An electron in a nanocrystal of tetrahedral symmetry with 26 facets

In nm, the crystal is cut out by x ≤ 5, x + y ≤ 7, x + y − z ≤ 8 and x + y + z ≤ 9, with their images under permutations of x, y and z and changes of two signs. Bound the lowest eigenvalue λ of the continuum −∇² with hard walls, and the confinement energy 38.1λ/m meV for an effective mass of m = 0.067 electron masses.

Bounds are rounded outwards (lower ones down, upper ones up). Gaps, percentages and energies in meV come from the printed bounds.

facet | copies | corners | area | distance from (0, 0, 0) | copies×area/distance
x = 5 | 6 | (5, −2, −2), (5, 1, −2), (5, 2, −1), (5, 2, 2), (5, −1, 2), (5, −2, 1) | 15 | 5 | 18
x + y = 7 | 12 | (5, 2, −1), (2, 5, −1), (2, 5, 2), (5, 2, 2) | 9√2 | 7√2/2 | 216/7
x + y − z = 8 | 4 | (2, 1, −5), (1, 2, −5), (1, 5, −2), (2, 5, −1), (5, 2, −1), (5, 1, −2) | 11√3 | 8√3/3 | 33/2
x + y + z = 9 | 4 | (5, 2, 2), (2, 5, 2), (2, 2, 5) | 9√3/2 | 3√3 | 6

The volume is 150 + 252 + 352/3 + 54 = 1720/3, and a ball of that volume has a lower level (Faber–Krahn), so λ ≥ 0.3716. A trial state that is constant on scaled copies of the surface gives λ ≤ π²Σ(area/distance)/(3×volume) ≈ π²×71.357/(3×573.33), at most 0.4095.

The section at height z or −z has the area S = 82 for 0 ≤ z ≤ 1, 87 − 4z − z² for 1 ≤ z ≤ 2 and 135 − 34z + 2z² for 2 ≤ z ≤ 5. By Faber–Krahn in the plane it costs at least V = (2.4048255…)²π/S, so the lowest level of −f″ + Vf is a lower bound. With each slab's least V, integrate −f″ + Vf = 0.348f downwards from f(5) = 0:

down to z | largest S | V ≥ | −f′/f
4.75 | 18.63 | 0.975 | 4.05
4.5 | 22.50 | 0.807 | 2.08
4.25 | 26.63 | 0.682 | 1.43
4 | 31.00 | 0.586 | 1.10
3.75 | 35.63 | 0.509 | 0.893
3.5 | 40.50 | 0.448 | 0.750
3.25 | 45.63 | 0.398 | 0.643
3 | 51.00 | 0.356 | 0.555
2.75 | 56.63 | 0.320 | 0.481
2.5 | 62.50 | 0.290 | 0.417
2.25 | 68.63 | 0.264 | 0.358
2 | 75.00 | 0.242 | 0.304
1.75 | 76.94 | 0.236 | 0.257
1.5 | 78.75 | 0.230 | 0.213
1.25 | 80.44 | 0.225 | 0.173
1 | 82.00 | 0.221 | 0.136
0.75 | 82.00 | 0.221 | 0.100
0.5 | 82.00 | 0.221 | 0.067
0.25 | 82.00 | 0.221 | 0.034
0 | 82.00 | 0.221 | 0.0026

With no node and f still growing at the middle, λ ≥ 0.348. Among states even under x ↔ y and x ↔ −y, Liu's Crouzeix–Raviart bound (12658 faces) puts the first two levels above 0.352 and 0.669. Given the second, Lehmann–Goerisch turns each Ritz upper bound into a lower one, here with polynomials on 66 tetrahedra:

degree | functions | lower | upper | gap/upper | time
2 | 62 | 0.361 | 0.395 | 8.6% | 20 ms
3 | 237 | 0.3787 | 0.3804 | 0.45% | 50 ms
4 | 596 | 0.37945 | 0.37984 | 0.10% | 0.1 s
6 | 2130 | 0.379657 | 0.379721 | 0.017% | 0.5 s

With 0.379657 ≤ λ ≤ 0.379721, the energy is 215.894 to 215.931 meV, of which Faber–Krahn proves 98% and the slices 92%. The lowest level that is odd under x ↔ y lies in [0.7722, 0.7739], by the same method, so it is 223.1 to 224.2 meV higher.